Free energy of a sixteen-vertex model on the square lattice

Each edge of the infinite square lattice is empty (0) or carries a bond (1). A vertex has Boltzmann weight 3 with no bond or two bonds in line; 2 with one bond; 1 with three bonds; and is otherwise forbidden. Bound κ = lim Z^(1/N), where Z sums these weights on a rectangle of N vertices, with the outgoing edges free. The free energy per vertex is −kT ln κ.

Bounds are rounded outwards (lower ones down, upper ones up), and the gaps between them come from the printed numbers.

Let λₙ and μₙ be the growth factors of Z per row on an open strip and on a cylinder, with rows of n vertices. Building Z column by column instead uses a matrix S that is symmetric, because the weights are mirror symmetric. Rayleigh's principle for S, with half of a strip as trial vector, gives κ^(n−m) ≥ λₙ/λₘ for even m < n, and tr Sⁿ gives κⁿ ≤ μₙ for even n (Calkin–Wilf).

Each growth factor is the top eigenvalue of a transfer matrix T, in which a row stands for the n edges that lead to the next. Rows equivalent under spatial symmetry form one class. Entry (i, j) sums the weights of all rows of class j that can follow one of class i. Rows that are forbidden, or that nothing can follow, are left out.

With no vertices a row is one free edge, so λ₀ = 2.
Strip of 1, on 0, 1: T = [10 3; 3 5], so λ₁ = (15 + √61)/2 ≈ 11.405.
Strip of 2, on 00, 01, 11: T = [50 30 5; 15 30 9; 5 18 17] has the characteristic factor x³ − 97x² + 2223x − 11700, so λ₂ ≈ 66.007.
Cylinder of 2, joined both ways round, on 00, 01, 11: T = [26 18 5; 9 18 6; 5 12 11] has the characteristic factor x² − 43x + 177, so μ₂ = (43 + √1141)/2 ≈ 38.389.
Strip of 3, on 000, 001, 010, 011, 101, 111: T = [250 150 75 50 23 9; 75 148 25 54 39 17; 75 50 125 90 9 16; 25 54 45 101 17 30; 23 78 9 34 67 33; 9 34 16 60 33 56] maps (43, 21, 22, 13, 11, 8) to (16525, 8150, 8422, 4939, 4268, 3044), so 4939/13 ≤ λ₃ ≤ 8150/21. Numerically, λ₃ ≈ 384.68.
Cylinder of 3, on 000, 001, 011, 111: T = [126 117 45 9; 39 93 57 12; 15 57 69 21; 9 36 63 36] maps (40, 22, 15, 12) to (8397, 4605, 3141, 2529), so 4605/22 ≤ μ₃ ≤ 2529/12. Numerically, μ₃ ≈ 209.64.
Strip of 4, on 0000, 0001, 0010, 0011, 0101, 0110, 0111, 1001, 1011, 1111: T = [1250 750 750 250 230 125 90 113 78 17; 375 738 240 264 234 45 102 189 138 33; 375 240 750 270 240 225 165 39 87 30; 125 264 270 442 155 80 180 71 165 56; 115 234 240 155 352 85 195 67 153 58; 125 90 450 160 170 425 300 17 60 53; 45 102 165 180 195 150 333 33 114 99; 113 378 78 142 134 17 66 317 246 65; 39 138 87 165 153 30 114 123 291 108; 17 66 60 112 116 53 198 65 216 185] maps (56, 28, 29, 17, 15, 18, 11, 14, 9, 7) to (126093, 62673, 65064, 38352, 34263, 39939, 24690, 31737, 20562, 15465), so 15465/7 ≤ λ₄ ≤ 20562/9. Numerically, λ₄ ≈ 2249.0.
Cylinder of 4, on 0000, 0001, 0011, 0101, 0111, 1111: T = [626 756 260 122 108 17; 189 504 282 129 153 24; 65 282 320 92 210 41; 61 258 184 196 222 40; 27 153 210 111 270 69; 17 96 164 80 276 119] maps (43, 23, 15, 14, 11, 9) to (51255, 27654, 18048, 16863, 12975, 10626), so 12975/11 ≤ μ₄ ≤ 16863/14. Numerically, μ₄ ≈ 1197.2.

Each eigenvalue lies between a Rayleigh quotient and the largest ratio (Tv)ᵢ/vᵢ of a positive vector (Collatz–Wielandt), and what follows uses those enclosures unrounded, or the exact values. The table skips some odd n, takes the best m, and gives the least gap so far in ln κ over the estimated entropy, Δ ≈ 0.940 per vertex.
n | m | κ ≥ | κ ≤ | gap/Δ | time
1 | 0 | 5.7025 | – | – | <0.01 s
2 | 0 | 5.7448 | 6.1960 | 8.0% | <0.01 s
3 | 2 | 5.8279 | – | 6.5% | <0.01 s
4 | 2 | 5.8370 | 5.8823 | 0.82% | <0.01 s
5 | 4 | 5.8543 | – | 0.51% | <0.01 s
6 | 4 | 5.8560 | 5.8625 | 0.12% | <0.01 s
8 | 6 | 5.8596 | 5.8608 | 0.022% | <0.01 s
10 | 8 | 5.86035 | 5.86054 | 0.0034% | 0.01 s
12 | 10 | 5.860479 | 5.860511 | 0.00058% | 0.04 s
14 | 12 | 5.8605019 | 5.8605077 | 0.00011% | 0.2 s
16 | 14 | 5.8605061 | 5.8605073 | 2.2×10⁻⁵% | 0.7 s

The trial vector may also weight the states 0, 1 along each side of the strip: (3, 2) lifts √(λ₂/λ₀) from 5.7448 to 5.8544, and (3, 2) lifts √(λ₄/λ₂) from 5.83706 to 5.85993.

Altogether 1.76823596 ≤ ln κ ≤ 1.76823617. With all weights raised to the powers 1 ∓ 0.001, μ₁₆ gives κ ≤ 5.8556550 and κ ≤ 5.8653643. As ln κ is convex in that power, chords to κ ≥ 5.8605061 bound its slope, the mean log weight per vertex: 0.82810 ≤ ⟨ln w⟩ ≤ 0.82863. So the entropy has 0.93960 ≤ ln κ − ⟨ln w⟩ ≤ 0.94014.